A moment bootstrap for the Hubbard model on the diamond lattice at n = 1

Spin-½ electrons move on an infinite three-dimensional lattice with sites A and B in each cell. Each cell's bonds, with the far end's cell offset in brackets, are A–B, B–A(1,0,0), B–A(0,1,0), B–A(0,0,1). Each site has four bonds.

  H = −Σ_bonds t T_ij + Σ_sites (U/2) q_i²,

with T_ij = Σ_σ (c†_iσ c_jσ + h.c.) and q_i = n_i − 1. Here t = 1 and U = 2. There is n = 1 electron per site, and e is the ground-state energy per site. Which families of operators raise the lower bound on e most?

Bounds on e are rounded outwards (lower ones down, upper ones up). Gaps and percentages come from the rounded bounds.

For any operators O_a, the matrix ⟨O_a† O_b⟩ is positive semidefinite. The expectation values (moments) of a ground state averaged over the symmetries of H, particle–hole included, obey this. So the least energy of all symmetric moments that do, and that have the given density, is a lower bound, which a sum of squares certifies. Sites are named by position, so B100 is site B of cell (1,0,0). The equation of motion
  [c↑(A111), H] = −[c↑(B011) + c↑(B101) + c↑(B110) + c↑(B111)] + 2(n↓(A111) − ½) c↑(A111)
suggests which O to try.

Positive density matrices on single bonds, kept throughout, give e ≥ −3.5312. At that optimum the amplitudes g = ⟨c†_i↑ c_j↑⟩ around a site have Σg² = 4 × 0.49614² ≈ 0.985, above Pauli's limit ⟨n↑⟩(1 − ⟨n↑⟩) = 0.500 × 0.500 ≈ 0.250. Operators are taken from windows: those of radius 0 to 2, counted in bonds, around the sites A000 B000 A001 A010 hold 4, 14 and 38 sites. Taking as O every c_i and c†_i in the largest window gives −1.7945. That optimum has Σg² = 4 × 0.2314² ≈ 0.214. The site is empty, spin up, spin down or doubly occupied with probabilities 0.0284, 0.4716, 0.4716 and 0.0284, for which Cauchy–Schwarz allows 0.4716(√0.0284 + √0.0284)² ≈ 0.054, so no state has these moments. Adding b_iσ = (2n_i,−σ − 1)c_iσ gives −1.4254. With windows of radius 0, 1 and 2 this bound is −1.8630, −1.4742 and −1.4254.

Upper bounds come from trial states. Uncorrelated sites, filled at random so as to minimize just the on-site terms, have energy 0. A Hartree–Fock state with no appreciable local spins and about equal densities on all sites gives e ≤ −1.2977. Separate rods holding 3/4 of the bonds, in matrix-product states of bond dimension 50, give e ≤ −0.9683. A gap is the distance from a lower bound to −1.2977, relative to the energy 1.2977 gained over the uncorrelated sites.

Each round now tries every remaining family and keeps the best. One-site operators fill the window of radius 2, and the others that of radius 1, which has 13 bonds. Here a pair i, j is a bond; a triple i, j, k is any three connected sites; l is two bonds from i; S is the spin. Adjoints and all spin components are included. The 4-site ρ is the density matrix of the sites A000 B000 A001 A010. A ground state also has ⟨[H, O]⟩ = 0, which is tried for number-conserving O of low degree whose equation needs no new moments. Each entry is the rise of the rounded lower bound, in percent of the distance 0.1277 from −1.4254 to the upper bound, and 0 stands for anything under 0.05.
family | new moments at first | round 1 | round 2 | round 3 | round 4
{n_i, n_i², S_i, c†_i c_j} | 86 | 0 | 0 | 0 | 0.2
{c_i c_i, c_i c_j} | 29 | 0 | 0 | 0 | 0
q_i c_j | 39 | 5.6 | 0.5 | 0.5 | kept
S_i c_j | 48 | 11.9 | kept | kept | kept
c†_i c_j c_j | 39 | 1.0 | 0 | 0.1 | 1.2
S_i S_j | 20 | 0 | 0 | 0 | 0
c_i c_j c_k | 37 | 0 | 0 | 0 | 0
q_i c_l | 90 | 0.5 | 0.8 | 0.3 | 2.5
S_i c_l | 119 | 2.3 | 3.4 | kept | kept
S_i S_l | 86 | 0 | 0 | 0 | 0
4-site ρ | 105 | 0 | 0.3 | 0.3 | 0.5
⟨[H, O]⟩ = 0 | 0 | 0 | 0 | 0 | 0
Once q_i c_j is in, the gain from q_i c_l grows from 0.3% to 2.5%. Once q_i c_j is in, the gain from c†_i c_j c_j grows from 0.1% to 1.2%. Most of what q_i c_j offered in round 1 is also supplied by S_i c_j.

In the ladder each row adds to those above it. The last columns are some uncertified means at one optimum. Sums and limits use their unrounded values.
added | moments | largest matrix | seconds for this solve alone | lower bound | gap | q_i² | T_ij | S_i·S_j | Σg² | its Cauchy–Schwarz limit
bonds only | 7 | 4 | <0.1 | −3.5312 | 172% | 0.438 | 1.985 | −0.422 | 0.985 | 0.246
c_i | 14 | 38 | <0.1 | −1.7945 | 38% | 0.057 | 0.926 | −0.707 | 0.214 | 0.054
b_i | 32 | 76 | <0.1 | −1.4254 | 9.8% | 0.355 | 0.890 | −0.288 | 0.198 | 0.229
S_i c_j | 80 | 102 | 0.2 | −1.4102 | 8.7% | 0.386 | 0.898 | −0.121 | 0.202 | 0.237
S_i c_l | 252 | 162 | 0.9 | −1.4058 | 8.3% | 0.393 | 0.899 | −0.112 | 0.202 | 0.239
q_i c_j | 334 | 188 | 1 | −1.4052 | 8.3% | 0.394 | 0.899 | −0.112 | 0.202 | 0.239
q_i c_l | 522 | 248 | 2 | −1.4020 | 8.0% | 0.398 | 0.900 | −0.111 | 0.202 | 0.240
all the others at once | 1058 | 274 | 6 | −1.4005 | 7.9% | 0.403 | 0.902 | −0.109 | 0.203 | 0.241
A spin with four neighbours has Σ_j S_i·S_j ≥ −1.5. In the row 'b_i', a site holds a spin with probability 0.644, which allows −0.966, yet the sum is −1.150. The later rows respect this to 0.01.

From the bound −1.4020 after round 4, leaving out c_i costs 0.1208; b_i costs 0.0678; S_i c_j costs 0.0109; S_i c_l costs 0.0056; q_i c_j costs 0.0034; q_i c_l costs 0.0032.

The gap 0.1028 of the best bound splits among the terms of H by the difference of their uncertified means:
term | coefficient per site | mean in the bound | in the best trial state | part of the gap
q_i² | 1 | 0.403 | 0.500 | 0.097
T_ij | −2 | 0.902 | 0.899 | 0.006

Result: −1.4005 ≤ e ≤ −1.2977, a gap of 7.9%.